Delsarte–Yudin bounds for 256 particles on the sphere S²³ with the Yukawa repulsion exp(−2r)/r

N = 256 classical particles lie on the unit sphere in ℝ²⁴, and r is the chord between two. The energy E sums exp(−2r)/r over all 32640 pairs, and E₀ is its minimum.

Bounds are rounded outwards (lower ones down, upper ones up). Gaps come from the printed bounds.

Write exp(−2r)/r as f(t), with t = x·y = 1 − r²/2. The zonal polynomials of S²³ are P₁ = t, P₂ = (24t² − 1)/23, P₃ = (26t³ − 3t)/23, P₄ = (728t⁴ − 156t² + 3)/575, … By the addition theorem, each structure factor S_k = 1 + (1/128) Σ_pairs P_k(t) is a sum of squares. For h = Σ c_k P_k,
E = 32768 c₀ − 128 h(1) + Σ_pairs (f − h) + 128 Σ_(k≥1) c_k S_k,
so E₀ ≥ 32768 c₀ − 128 h(1) if h ≤ f and c₁, c₂, … ≥ 0.

Where should h touch f? The uniform moments are ⟨t^j⟩ = 0, 1/24, 0, 1/208, … If S₁ to S_m vanished, a particle's 255 partners would have Σ t^j = 256⟨t^j⟩ − 1 = −1, 29/3, −1, 3/13, … up to j = m. Rule m, the Gauss or Radau quadrature for these sums, puts w partners at each root t of a polynomial. As f's derivatives are nonnegative, its Hermite interpolant there is an h ≤ f. Each has c_k ≥ 0, and proves E₀ ≥ 128 Σ w f. The last column is the rule's own 1 + Σ w P_(m+1)(t), which no real configuration can make negative. All entries are calculated from the unrounded t and w.
m | polynomial | t (w) | f(t) | lower bound | S_(m+1)
1 | 255t + 1 | −0.004 (255) | 0.04148 | 1353 | −10
2 | (t + 1)(381t − 13) | −1 (9.38), 0.034 (245.62) | 0.009158, 0.04465 | 1414.6 | −9.5
3 | 693t² + 69t − 26 | −0.250 (98.26), 0.150 (156.74) | 0.02678, 0.05655 | 1471.46 | 0.29
At m = 4 the rule needs w = −0.32 at t = −1. Rule 3 has S₅ = 1.3, S₆ = 1.2, S₇ = 0.90, S₈ = 0.95, S₉ = 1.0, and nothing negative up to k = 16, so by duality those degrees add nothing.

For an explicit h of degree 3, round the nodes to −0.25, −0.25, 0.15, 0.15 (doubled where h is tangent). Calculated unrounded and shown to 6 decimals, f's divided differences are
order 0: 0.026771, 0.026771, 0.056529, 0.056529
order 1: 0.044572, 0.074395, 0.119965
order 2: 0.074558, 0.113924
order 3: 0.098416
h = 0.026771 + 0.044572(t + 0.25) + 0.074558(t + 0.25)² + 0.098416(t + 0.25)²(t − 0.15)
= 0.041652 + 0.080621t + 0.109003t² + 0.098416t³
= 0.046193 + 0.091976 P₁ + 0.104461 P₂ + 0.08706 P₃.
Here f − h = (t + 0.25)²(t − 0.15)² f⁽⁴⁾(ξ)/24 ≥ 0, h(1) = 0.32969 and E₀ ≥ 1471.4.

The best of 17 numerical descents has, numerically, 256 inequivalent sites, with t from −0.462 to 0.305. Its verified energy gives 1471.46 ≤ E₀ ≤ 1474.25. Random positions average 1524.70, so the correlation energy (the amount that the upper bound saves) is 50.45. Relative to the correlation energy, the gap is 240% at degree 1, 118% at 2 and 5.5% at 3.

Of the remaining gap of 2.79, Σ (f − h) supplies 96.5% (all shares are uncertified, and from unrounded values). Here the trial's pairs are assigned to the relaxed optimum's nearest shell in t:
r | partners, relaxed | partners, trial | share of gap
1.304 | 157 | 157.71 | 57.6%
1.581 | 98.3 | 97.29 | 38.9%
The S_k supply 3.5%. Forbidding P_k at degree 3 adds the last column to the relative gap. A 0 means zero within the solvers' tolerance.
k | c_k | relaxed S_k | trial S_k | share of gap | loss
1 | 0.0920 | 0 | 1.8×10⁻⁸ | under 0.1% | 1500%
2 | 0.104 | 0 | 0.00024 | 0.1% | 233%
3 | 0.0871 | 0 | 0.0085 | 3.4% | 113%

No slack term can exceed the gap, so a ground state has every r ≥ 0.2 (by interval bounds on the last f − h; the trial's least is 1.179) and S₁ ≤ 2.79/(128c₁) ≤ 0.24, or |Σx| ≤ 7.9.